Interstitial ordering on the honeycomb lattice, with a hard core, V₄, V₅ and V₆

The infinite honeycomb lattice consists of the integer points (x, y) with x − y not divisible by 3, with metric R² = x² + xy + y². Each site has an occupation n = 0 or 1, and H = Σ V nᵢnⱼ, counting each pair once, with couplings labelled by symmetry class. No two particles may form a pair of class 1, 2 or 3. The particles model guest atoms in one gallery of prismatic sites, ignoring any lower symmetry of the host.

class | R² | example | pairs per site
1 | 1 | (1,0) to (0,1) | 3/2
2 | 3 | (2,0) to (0,1) | 3
3 | 4 | (−1,0) to (1,0) | 3/2
4 | 7 | (−2,0) to (0,1) | 3
5 | 9 | (−2,0) to (1,0) | 3
6 | 12 | (−2,0) to (0,2) | 3

Bound the least energy per site E₀ at each filling θ from 0 to close packing, for (V₄, V₅, V₆) = (−6, 5, 4), (−4, 1, 3), (6, 1, −1), (12, 13, 10), (8, 5, 2), (10, 7, 4), (12, 11, 12), (5, 2, 3) and (20, 20, 17).

With spatial averages θ = ⟨n⟩ and P = ⟨nᵢnⱼ⟩, the energy per site is E = 3V₄P₄ + 3V₅P₅ + 3V₆P₆. An inequality that holds in every state of a small cluster can be averaged over all the cluster's symmetry images. That makes it a linear constraint on these moments in any configuration, periodic or not. Below, a, b, c, … are the values on a cluster's sites, in order, and brackets give the classes of their pairs. Coexisting domains of two structures attain the chord between their points (θ, E). Kanamori's method proves a chord to be E₀ by writing E minus the chord as a sum of nonnegative terms.

For (−6, 5, 4), E = −18P₄ + 15P₅ + 12P₆. A search of periodic cells suggests these structures, with moments (θ, P₄, P₅, P₆):
I: the empty lattice; (0, 0, 0, 0); E = 0
II: particles only where x − 2y ≡ 0 mod 7 (14-site √7×√7 cell); (1/7, 1/14, 0, 0); E = −9/7
III: particles only where 4x − y ≡ 1, 8 mod 18 (12-site cell); (1/6, 1/12, 0, 1/18); E = −5/6

On the triangle a (1,0), b (3,1), c (0,2) [ac excluded; ab, bc in class 4], the integer N = a−b+c has ⟨N⟩ = θ and ⟨N²⟩ = 3θ − 4P₄, so N(N−1) ≥ 0 gives L₁ = θ − 2P₄ ≥ 0.
Chord I–II is exact, as E + 9θ = 9L₁ + 15P₅ + 12P₆ ≥ 0.
On the 7-site cluster a (3,−2), b (1,−1), c (−1,0), d (1,0), e (2,0), f (0,1), g (1,2) [ab, ad, ae, bc, bd, be, bf, cd, cf, de, df, dg, ef, eg, fg excluded; af, bg, ce in 5; ac, ag, cg in 6], N = a+b+c+d+e+f+g has ⟨N⟩ = 7θ and ⟨N²⟩ = 7θ + 6P₅ + 6P₆, so (N−1)(N−2) ≥ 0 gives L₂ = 1 − 7θ + 3P₅ + 3P₆ ≥ 0.
Chord II–III is exact, as E − (19θ − 4) = 9L₁ + 4L₂ + 3P₅ ≥ 0.
On the regular hexagon a (1,0), b (2,0), c (0,1), d (2,1), e (0,2), f (1,2) [all pairs excluded], only one particle fits, so L₃ = 1 − 6θ ≥ 0.
Also 1/6 − θ = (1/6)L₃, so III is close-packed.

So at chemical potential μ the ground state has θ = 1/7 for −9 < μ < 19. A linear program at fixed θ also bounds E₀, starting from the range that the one-site moment leaves each term alone (Fréchet's inequalities). The table gives its bound at the θ of II and III as larger clusters are admitted, and the worst gap there, relative to |E| = 9/7 of II.

θ | 1/7 | 1/6 | gap
each term alone (Fréchet) | −18/7 | −3 | 169%
plus L on ≤ 3 sites | −9/7 | −3/2 | 52%
plus L on ≤ 6 sites | −9/7 | −3/2 | 52%
plus L on ≤ 7 sites | −9/7 | −5/6 | 0

For (−4, 1, 3), E = −12P₄ + 3P₅ + 9P₆. The candidates are:
I: θ = 0, E = 0
II: θ = 1/7, E = −6/7
IV: particles only at (0,1), (1,3), with periods (3,−3), (3,3) (12-site cell); (1/6, 1/18, 1/18, 0); E = −1/2

Chord I–II is exact, as E + 6θ = 6L₁ + 3P₅ + 9P₆ ≥ 0.
On a (1,0), b (0,1), c (3,1), d (0,2) [ab, ad, bd excluded; ac, cd in 4; bc in 5], N = a+b−c+d has ⟨N⟩ = 2θ and ⟨N²⟩ = 4θ − 4P₄ − 2P₅, so N(N−1) ≥ 0 gives L₄ = θ − 2P₄ − P₅ ≥ 0.
Chord II–IV is exact, as E − (15θ − 3) = 3L₂ + 6L₄ ≥ 0.
So θ = 1/7 for −6 < μ < 15.

For (6, 1, −1), E = 18P₄ + 3P₅ − 3P₆. The candidates are:
I: θ = 0, E = 0
V: particles only at (0,1), with periods (2,2), (−2,4) (8-site 2×2 cell); (1/8, 0, 0, 1/8); E = −3/8
VI: particles only at (1,0), with periods (3,0), (0,3) (6-site √3×√3 cell); (1/6, 0, 1/6, 0); E = 1/2

On (1,0), (4,0), (0,2) [ac excluded; ab in 5; bc in 6], (a−b+c)(a−b+c−1) ≥ 0 gives L₅ = θ − P₅ − P₆ ≥ 0.
Chord I–V is exact, as E + 3θ = 3L₅ + 18P₄ + 6P₅ ≥ 0.
On a (0,−1), b (1,−1), c (−1,0), d (1,0), e (2,0), f (−1,1), g (0,1), k (0,2) [ab, ac, ad, af, ag, bc, bd, be, bf, bg, cd, cf, cg, de, df, dg, dk, eg, ek, fg, fk, gk excluded; ae, bk, ck, ef in 4; ak, ce in 5], N = a+b+c+d+e+f+g+k has ⟨N⟩ = 8θ and ⟨N²⟩ = 8θ + 8P₄ + 4P₅, so (N−1)(N−2) ≥ 0 gives L₆ = 1 − 8θ + 4P₄ + 2P₅ ≥ 0.
Chord V–VI is exact, as E − (21θ − 3) = 3L₅ + 3L₆ + 6P₄ ≥ 0.
So θ = 1/8 for −3 < μ < 21. At θ = 1/6 the linear program's bound, with Fréchet's inequalities always kept, drops from 1/2 to 0 without L₅ and −1/2 without L₆. No other single L matters there.

For (12, 13, 10), E = 36P₄ + 39P₅ + 30P₆. The candidates are:
I: θ = 0, E = 0
VII: particles only where 4x − y ≡ 1, 17 mod 33 (22-site cell); (1/11, 0, 0, 0); E = 0
VIII: particles only where 4x − y ≡ 1, 17 mod 27 (18-site cell); (1/9, 1/54, 0, 0); E = 2/3
II: θ = 1/7, E = 18/7
IV: θ = 1/6, E = 25/6

Chord I–VII is exact, as E = 36P₄ + 39P₅ + 30P₆ ≥ 0.
On a (2,−2), b (3,−2), c (0,−1), d (1,−1), e (3,−1), f (4,−1), g (1,0), k (2,0), l (4,0), m (−1,1), o (0,1), p (2,1), r (3,1), s (0,2), t (1,2), u (3,2), v (1,3), add these lines, whose means follow the arrows:
  −(d + e + g + k + m + o + p + r + s + t + v) → −11θ
  ao + dp + ds + eo + et + gr + km + kv + lt + mt + ov + rs → 12P₄
  bo + cs + dt + es + ft + gv + mp + or + su → 9P₅
  dr + em + ev + mv → 4P₆
  dv + mr − (bu + cf) → 0, in a further class 8, with R² = 16
  cv + mu − (au + cl) → 0, in a further class 10, with R² = 21
Over 198 allowed states the least sum is −1, so L₇ = 1 − 11θ + 12P₄ + 9P₅ + 4P₆ ≥ 0.
Chord VII–VIII is exact, as E − (33θ − 3) = 3L₇ + 12P₅ + 18P₆ ≥ 0.
On a (2,−2), b (0,−1), c (1,−1), d (3,−1), e (1,0), f (2,0), g (−1,1), k (0,1), l (2,1), m (0,2) [ab, ac, ad, ae, af, bc, be, bg, bk, cd, ce, cf, cg, ck, de, df, dl, ef, eg, ek, el, em, fk, fl, fm, gk, gm, kl, km, lm excluded; ak, bf, cl, cm, dk, fg in 4; ag, al, bd, bm, dm, gl in 5; am, bl, dg in 6], N = a+b+c+d+e+f+g+k+l+m has ⟨N⟩ = 10θ and ⟨N²⟩ = 10θ + 12P₄ + 12P₅ + 6P₆, so (N−1)(N−2) ≥ 0 gives L₈ = 1 − 10θ + 6P₄ + 6P₅ + 3P₆ ≥ 0.
Chord VIII–II is exact, as E − (60θ − 6) = 6L₈ + 3P₅ + 12P₆ ≥ 0.
Chord II–IV is exact, as E − (67θ − 7) = 3L₄ + 7L₈ + 9P₆ ≥ 0.
So θ = 1/11 for 0 < μ < 33, θ = 1/9 for 33 < μ < 60 and θ = 1/7 for 60 < μ < 67.

For (8, 5, 2), E = 24P₄ + 15P₅ + 6P₆. The candidates are:
I: θ = 0, E = 0
VII: θ = 1/11, E = 0
IX: particles only at (3,−4), (−1,−2), (4,−1), (0,1), (2,3), (2,7), with periods (−6,9), (7,4) (58-site cell); (3/29, 0, 0, 1/29); E = 6/29
X: particles only where 7x − y ≡ 1, 5 mod 24 (16-site cell); (1/8, 0, 1/24, 0); E = 5/8
IV: θ = 1/6, E = 13/6

Chord I–VII is exact, as E = 24P₄ + 15P₅ + 6P₆ ≥ 0.
Chord VII–IX is exact, as E − ((33/2)θ − 3/2) = (3/2)L₇ + 6P₄ + (3/2)P₅ ≥ 0.
On a (2,−2), b (0,−1), c (1,−1), d (3,−1), e (−1,0), f (1,0), g (2,0), k (−1,1), l (0,1), m (2,1), o (0,2), p (1,2), add:
  −(a + b + c + d + f + g + k + l + m + o) → −10θ
  ae + al + bg + cm + co + dl + dp + gk → 8P₄
  ak + am + bd + bo + do + km → 6P₅
  ao + bm + dk − ep → 2P₆
Over 49 allowed states the least sum is −1, so L₉ = 1 − 10θ + 8P₄ + 6P₅ + 2P₆ ≥ 0.
Chord IX–X is not proved: E − ((97/5)θ − 82/45) = (53/45)L₇ + (29/45)L₉ + (212/45)P₄ + (8/15)P₅ ≥ 0 falls 1/45 short, at moments (1/9, 0, 0, 1/18) for which no structure was found.
On a (0,−1), b (1,−1), c (−1,0), d (1,0), e (2,0), f (−1,1), g (0,1), k (−2,2), l (0,2) [ab, ac, ad, af, ag, bc, bd, be, bf, bg, cd, cf, cg, ck, de, df, dg, dl, eg, el, fg, fk, fl, gk, gl, kl excluded; ae, ak, bl, cl, dk, ef in 4; al, bk, ce in 5; ek in 6], N = a+b+c+d+e+f+g+k+l has ⟨N⟩ = 9θ and ⟨N²⟩ = 9θ + 12P₄ + 6P₅ + 2P₆, so (N−1)(N−2) ≥ 0 gives L₁₀ = 1 − 9θ + 6P₄ + 3P₅ + P₆ ≥ 0.
Chord X–IV is exact, as E − (37θ − 4) = L₈ + 3L₁₀ ≥ 0.
So θ = 1/11 for 0 < μ < 33/2. This leaves out the structures next to an unproved chord.

For (10, 7, 4), E = 30P₄ + 21P₅ + 12P₆. The candidates are:
I: θ = 0, E = 0
VII: θ = 1/11, E = 0
X: θ = 1/8, E = 7/8
IV: θ = 1/6, E = 17/6

Chord I–VII is exact, as E = 30P₄ + 21P₅ + 12P₆ ≥ 0.
Chord VII–X is exact, as E − ((77/3)θ − 7/3) = (7/3)L₇ + 2P₄ + (8/3)P₆ ≥ 0.
Chord X–IV is exact, as E − (47θ − 5) = 2L₈ + 3L₁₀ + 3P₆ ≥ 0.
So θ = 1/11 for 0 < μ < 77/3 and θ = 1/8 for 77/3 < μ < 47.

For (12, 11, 12), E = 36P₄ + 33P₅ + 36P₆. The candidates are:
I: θ = 0, E = 0
VII: θ = 1/11, E = 0
VIII: θ = 1/9, E = 2/3
X: θ = 1/8, E = 11/8
IV: θ = 1/6, E = 23/6

Chord I–VII is exact, as E = 36P₄ + 33P₅ + 36P₆ ≥ 0.
Chord VII–VIII is exact, as E − (33θ − 3) = 3L₇ + 6P₅ + 24P₆ ≥ 0.
Chord VIII–X is exact, as E − (51θ − 5) = L₇ + 4L₈ + 20P₆ ≥ 0.
Chord X–IV is exact, as E − (59θ − 6) = 5L₈ + L₁₀ + 20P₆ ≥ 0.
So θ = 1/11 for 0 < μ < 33, θ = 1/9 for 33 < μ < 51 and θ = 1/8 for 51 < μ < 59.

For (5, 2, 3), E = 15P₄ + 6P₅ + 9P₆. The candidates are:
I: θ = 0, E = 0
VII: θ = 1/11, E = 0
X: θ = 1/8, E = 1/4
VI: θ = 1/6, E = 1

Chord I–VII is exact, as E = 15P₄ + 6P₅ + 9P₆ ≥ 0.
Chord VII–X is exact, as E − ((22/3)θ − 2/3) = (2/3)L₇ + 7P₄ + (19/3)P₆ ≥ 0.
Chord X–VI is exact, as E − (18θ − 2) = 2L₁₀ + 3P₄ + 7P₆ ≥ 0.
So θ = 1/11 for 0 < μ < 22/3 and θ = 1/8 for 22/3 < μ < 18.

For (20, 20, 17), E = 60P₄ + 60P₅ + 51P₆. The candidates are:
I: θ = 0, E = 0
VII: θ = 1/11, E = 0
VIII: θ = 1/9, E = 10/9
IV: θ = 1/6, E = 20/3

Chord I–VII is exact, as E = 60P₄ + 60P₅ + 51P₆ ≥ 0.
Chord VII–VIII is exact, as E − (55θ − 5) = 5L₇ + 15P₅ + 31P₆ ≥ 0.
Chord VIII–IV is exact, as E − (100θ − 10) = 10L₈ + 21P₆ ≥ 0.
So θ = 1/11 for 0 < μ < 55 and θ = 1/9 for 55 < μ < 100.

The searches whose results were kept took 1 s, with candidate clusters and inequalities already listed.